Ground-state bootstrap of a soft mode with three components

On the whole of ℝ³, with ħ = 1, H = ½(p_x² + p_y² + p_z²) + V and
  V = −3(x² + y² + z²) + 0.1(x² + y² + z²)² + (x²y² + x²z² + y²z²) + 0.25(x² + y² + z²)³ + 0.25xyz.
Bound the ground energy E₀ on both sides.

Bounds, including derived ones, are rounded outwards (lower ones down, upper ones up). Widths, growth factors and percentages come from the printed numbers, and keep two significant digits.

Expanded, V = 0.25x⁶ + 0.75x⁴y² + 0.75x⁴z² + 0.75x²y⁴ + 1.5x²y²z² + 0.75x²z⁴ + 0.25y⁶ + 0.75y⁴z² + 0.75y²z⁴ + 0.25z⁶ + 0.1x⁴ + 1.2x²y² + 1.2x²z² + 0.1y⁴ + 1.2y²z² + 0.1z⁴ + 0.25xyz − 3x² − 3y² − 3z². The ground state is invariant under (y, z) → (−y, −z), (x, z) → (−x, −z), (y, z) → (z, y) and (x, y) → (y, x). The partial derivatives of V are
  V_x = 1.5x⁵ + 3x³y² + 3x³z² + 1.5xy⁴ + 3xy²z² + 1.5xz⁴ + 0.4x³ + 2.4xy² + 2.4xz² + 0.25yz − 6x
  V_y = 1.5x⁴y + 3x²y³ + 3x²yz² + 1.5y⁵ + 3y³z² + 1.5yz⁴ + 2.4x²y + 0.4y³ + 2.4yz² + 0.25xz − 6y
  V_z = 1.5x⁴z + 3x²y²z + 3x²z³ + 1.5y⁴z + 3y²z³ + 1.5z⁵ + 2.4x²z + 2.4y²z + 0.4z³ + 0.25xy − 6z
Stationarity, ⟨[H, O]⟩ = 0, gives
  O = xp_x: ⟨p_x²⟩ = 1.5⟨x⁶⟩ + 3⟨x⁴y²⟩ + 3⟨x⁴z²⟩ + 1.5⟨x²y⁴⟩ + 3⟨x²y²z²⟩ + 1.5⟨x²z⁴⟩ + 0.4⟨x⁴⟩ + 2.4⟨x²y²⟩ + 2.4⟨x²z²⟩ + 0.25⟨xyz⟩ − 6⟨x²⟩
So E₀ = ⟨ε⟩, with ε = x⁶ + 3x⁴y² + 3x⁴z² + 3x²y⁴ + 6x²y²z² + 3x²z⁴ + y⁶ + 3y⁴z² + 3y²z⁴ + z⁶ + 0.3x⁴ + 3.6x²y² + 3.6x²z² + 0.3y⁴ + 3.6y²z² + 0.3z⁴ + 0.625xyz − 6x² − 6y² − 6z².

Every state has ⟨O†O⟩ ≥ 0, and the ground state also has ⟨O†[H, O]⟩ ≥ 0, as O cannot lower its energy. For O = ∂_x + W, with a polynomial W, these are ⟨P⟩ ≥ 0 and ⟨N⟩ ≥ 0, where
  P = xV_x + W² − W_x, N = ½V_xx − 2WV_x + 0.5|∇W|², and likewise in the other variables.

From below:
  O = ∂_x + 0.5x³ + 0.8xy² + 0.8xz²: P₁ = 1.75x⁶ + 3.8x⁴y² + 3.8x⁴z² + 2.14x²y⁴ + 4.28x²y²z² + 2.14x²z⁴ + 0.4x⁴ + 2.4x²y² + 2.4x²z² + 0.25xyz − 7.5x² − 0.8y² − 0.8z²
  O = ∂_y + 0.8x²y + 0.5y³ + 0.8yz²: P₂ = 2.14x⁴y² + 3.8x²y⁴ + 4.28x²y²z² + 1.75y⁶ + 3.8y⁴z² + 2.14y²z⁴ + 2.4x²y² + 0.4y⁴ + 2.4y²z² + 0.25xyz − 0.8x² − 7.5y² − 0.8z²
  O = ∂_z + 0.8x²z + 0.8y²z + 0.5z³: P₃ = 2.14x⁴z² + 4.28x²y²z² + 3.8x²z⁴ + 2.14y⁴z² + 3.8y²z⁴ + 1.75z⁶ + 2.4x²z² + 2.4y²z² + 0.4z⁴ + 0.25xyz − 0.8x² − 0.8y² − 7.5z²
  ε − 0.5P₁ − 0.5P₂ − 0.5P₃ = 0.125x⁶ + 0.03x⁴y² + 0.03x⁴z² + 0.03x²y⁴ − 0.42x²y²z² + 0.03x²z⁴ + 0.125y⁶ + 0.03y⁴z² + 0.03y²z⁴ + 0.125z⁶ + 0.1x⁴ + 1.2x²y² + 1.2x²z² + 0.1y⁴ + 1.2y²z² + 0.1z⁴ + 0.25xyz − 1.45x² − 1.45y² − 1.45z²
This is −1.6 plus a sum of squares, whose exact Gram blocks have sizes 4, 5, 4 and 5.
Hence E₀ ≥ −1.6.

From above:
  O = ∂_x + 2.6x: N₄ = −7.8x⁶ − 15.6x⁴y² − 15.6x⁴z² − 7.8x²y⁴ − 15.6x²y²z² − 7.8x²z⁴ + 1.67x⁴ − 7.98x²y² − 7.98x²z² + 0.75y⁴ + 1.5y²z² + 0.75z⁴ − 1.3xyz + 31.8x² + 1.2y² + 1.2z² + 0.38
  O = ∂_y + 2.6y: N₅ = −7.8x⁴y² − 15.6x²y⁴ − 15.6x²y²z² − 7.8y⁶ − 15.6y⁴z² − 7.8y²z⁴ + 0.75x⁴ − 7.98x²y² + 1.5x²z² + 1.67y⁴ − 7.98y²z² + 0.75z⁴ − 1.3xyz + 1.2x² + 31.8y² + 1.2z² + 0.38
  O = ∂_z + 2.6z: N₆ = −7.8x⁴z² − 15.6x²y²z² − 15.6x²z⁴ − 7.8y⁴z² − 15.6y²z⁴ − 7.8z⁶ + 0.75x⁴ + 1.5x²y² − 7.98x²z² + 0.75y⁴ − 7.98y²z² + 1.67z⁴ − 1.3xyz + 1.2x² + 1.2y² + 31.8z² + 0.38
  −ε − 0.15N₄ − 0.15N₅ − 0.15N₆ = 0.17x⁶ + 0.51x⁴y² + 0.51x⁴z² + 0.51x²y⁴ + 1.02x²y²z² + 0.51x²z⁴ + 0.17y⁶ + 0.51y⁴z² + 0.51y²z⁴ + 0.17z⁶ − 0.7755x⁴ − 1.431x²y² − 1.431x²z² − 0.7755y⁴ − 1.431y²z² − 0.7755z⁴ − 0.04xyz + 0.87x² + 0.87y² + 0.87z² − 0.171
This equals −0.26 + Σ vᵀGv, where the positive pivots of G's Gaussian elimination show that it is a sum of squares:
  v = (xyz, z², y², x², 1), G = [0.258, 0, 0, 0, −0.02; 0, 0.0105, 0.0085, 0.0085, −0.021; 0, 0.0085, 0.0105, 0.0085, −0.021; 0, 0.0085, 0.0085, 0.0105, −0.021; −0.02, −0.021, −0.021, −0.021, 0.089], pivots ≈ 0.26, 0.011, 0.0036, 0.0029, 0.039
  v = (xz², xy², x³, x), G = [0.198, 0.127, 0.1555, −0.362; 0.127, 0.198, 0.1555, −0.362; 0.1555, 0.1555, 0.17, −0.393; −0.362, −0.362, −0.393, 0.912], pivots ≈ 0.20, 0.12, 0.021, 0.0032
  v = (yz², y³, x²y, y), G = [0.198, 0.1555, 0.127, −0.362; 0.1555, 0.17, 0.156, −0.393; 0.127, 0.156, 0.199, −0.362; −0.362, −0.393, −0.362, 0.912], pivots ≈ 0.20, 0.048, 0.051, 0.0033
  v = (z³, y²z, x²z, z), G = [0.17, 0.156, 0.156, −0.393; 0.156, 0.199, 0.127, −0.362; 0.156, 0.127, 0.199, −0.362; −0.393, −0.362, −0.362, 0.912], pivots ≈ 0.17, 0.056, 0.051, 0.0034
Hence E₀ ≤ 0.26.

Give weight 1 to x, y and z and weight 3 to each momentum. Both conditions, for all O up to a total weight, and stationarity, for products of two such O, form a semidefinite program in the moments. Its least and greatest ⟨H⟩ bound E₀, and its duals are checked exactly. The width between the bounds is relative to the zero-point energy, E₀ − min V ≈ 2.69.

constraints | free moments | lower | upper | width | seconds
⟨V⟩ with position moments only | 8 | −3.6256 | none | — | 0.03
weight 3, without ⟨O†[H, O]⟩ ≥ 0 | 8 | −1.56 | none | — | 0.05
weight 3 (23 operators) | 11 | −1.56 | 0.17 | 0.64 | 0.08
weight 4 (47 operators) | 22 | −0.975 | −0.43 | 0.20 | 0.2
weight 5 (86 operators) | 38 | −0.9400 | −0.72 | 0.082 | 0.5
weight 6 (150 operators) | 59 | −0.93275 | −0.922 | 0.0040 | 1
weight 7 (249 operators) | 92 | −0.93248127 | −0.9324772 | 1.5×10⁻⁶ | 6
weight 8 (393 operators) | 137 | −0.93248081 | −0.93248078 | 1.1×10⁻⁸ | 27

Trial states give E₀ ≤ −0.65 (Hartree product) and E₀ ≤ −0.932458 (24 oscillator states a variable). The bootstrap's upper bound passes the first at weight 5.

With constraints left out at weight 6, each bound's distance from the opposite end of the best interval, [−0.93248081, −0.93248078], grows by the factor in brackets:

restriction | lower | upper
momenta appear in no product | −0.976 (×160) | 0.14 (×100)
no O above weight 3 mixes variables | −1.10 (×620) | 0.04 (×93)
no O above weight 3 mixes three variables | −0.9336 (×4.2) | −0.863 (×6.6)
⟨O†O⟩ only without momenta | −1.79 (×3200) | −0.58 (×34)
⟨O†O⟩ only to weight 5 | −0.9367 (×16) | −0.857 (×7.2)

The same constraints bound other means. The further columns are uncertified.

mean of | certified at weight 6 | a loose optimum at weight 3, without ⟨O†[H, O]⟩ ≥ 0 | Hartree product state
x² | [0.4460, 0.4491] | 0.5746 | 0.39
x²y² | [0.1490, 0.1507] | 0.055 | 0.15
x⁴ | [0.4935, 0.4977] | 0.8803 | 0.37
p_x² | [0.7597, 0.7674] | 0.87 | 0.74

The loose optimum has ⟨x⁴⟩/⟨x²⟩² = 2.67, while the true ratio is in [2.446, 2.503]. The variance of x is at least 0.446, so the dipole sum rule makes its polarizability at least 4 × 0.446² ≥ 0.795. A Gaussian with variances 0.34, 0.34 and 0.34 gives E₀ ≤ −0.405, above the best upper bound by 20% of the zero-point energy.